Proving the ground-state spin of a six-site cluster with 10 bonds as a site energy varies

The six sites have one orbital each, and the 10 bonds are 1–2–3–4–5–6, 1–4, 1–6, 2–4, 2–5 and 3–6. The Hamiltonian is H = −t Σ hᵢⱼ + U Σ nᵢ↑nᵢ↓, where hᵢⱼ = Σσ (c†ᵢσ cⱼσ + h.c.) hops along a bond. Here t = −1 and U = 8, so energies are in units of |t|.

Let H(λ) be this Hamiltonian with the energy of sites 2 and 4 raised by λ. E(S) is the finite model's lowest energy with seven electrons and total spin S. Which spin is lowest at each point of 1.5 ≤ λ ≤ 5?

Lower bounds are rounded down, intervals where the spin is proved are rounded inwards, and those that contain a crossing outwards. Percentages come from the printed intervals.

Values on a grid prove nothing in between, but each E is a minimum of functions linear in λ, and so is concave. It therefore lies above the chord through any two lower bounds, between their points, and below the straight line ⟨H(λ)⟩ of any one trial state, whose slope is that state's occupation of the shifted sites. The lower bounds below come from verified Cholesky factorizations (the numbers of multiplets are 210 for S = 1/2 and 84 for S = 3/2; 0.1 s in all), and the lines from the lowest state at each point, rounded upwards.

λ | E(1/2) ≥ | line above E(1/2) | E(3/2) ≥ | line above E(3/2) | other spins ≥
1.5 | 7.4628 | 4.1812 + 2.1878λ | 7.2153 | 3.7169 + 2.3324λ | 8.5576
3 | 10.6098 | 4.929 + 1.8937λ | 10.6019 | 4.018 + 2.1947λ | 11.7250
3.1 | 10.7989 | 4.9447 + 1.8885λ | 10.8211 | 4.0389 + 2.1879λ | 11.9337
5 | 14.2789 | 5.4512 + 1.7656λ | 14.4606 | 5.6667 + 1.7588λ | 15.8605

The lines above E(1/2) from λ = 3.1 and 5 meet at λ ≈ 4.12124, at a height of 12.7277. The nearest rival chord, under E(3/2), is at 12.7773 there and clears both ends too, so S = 1/2 on that whole interval. Between λ = 3 and 3.1, the chord under E(1/2) minus the line 4.018 + 2.1947λ above E(3/2) goes from 0.0077 to −0.02267, which gives S = 3/2 from 3 up to 3.0253. Between λ = 3.1 and 3, the chord under E(3/2) minus the line 4.9447 + 1.8885λ above E(1/2) goes from 0.02205 to −0.0083, which gives S = 1/2 from 3.1 down to 3.0274. The points were chosen one at a time, each near the middle of a long stretch that was still open. Using every interval's chords and the lines from its two ends, they decide this much:

point added | proved | share of the range left open
1.5 and 5 | S = 3/2 on (1.5, 2.14); S = 1/2 on (4.41, 5) | 65%
3 | S = 3/2 on (1.5, 3.02); S = 1/2 on (3.24, 5) | 6.3%
3.1 | S = 3/2 on (1.5, 3.0253); S = 1/2 on (3.0274, 5) | 0.060%

The quartet and the doublet cross somewhere in 3.0253 ≤ λ ≤ 3.0274. At λ = 3 their lines' slopes are 2.1947 and 1.8937, so raising λ favours the doublet.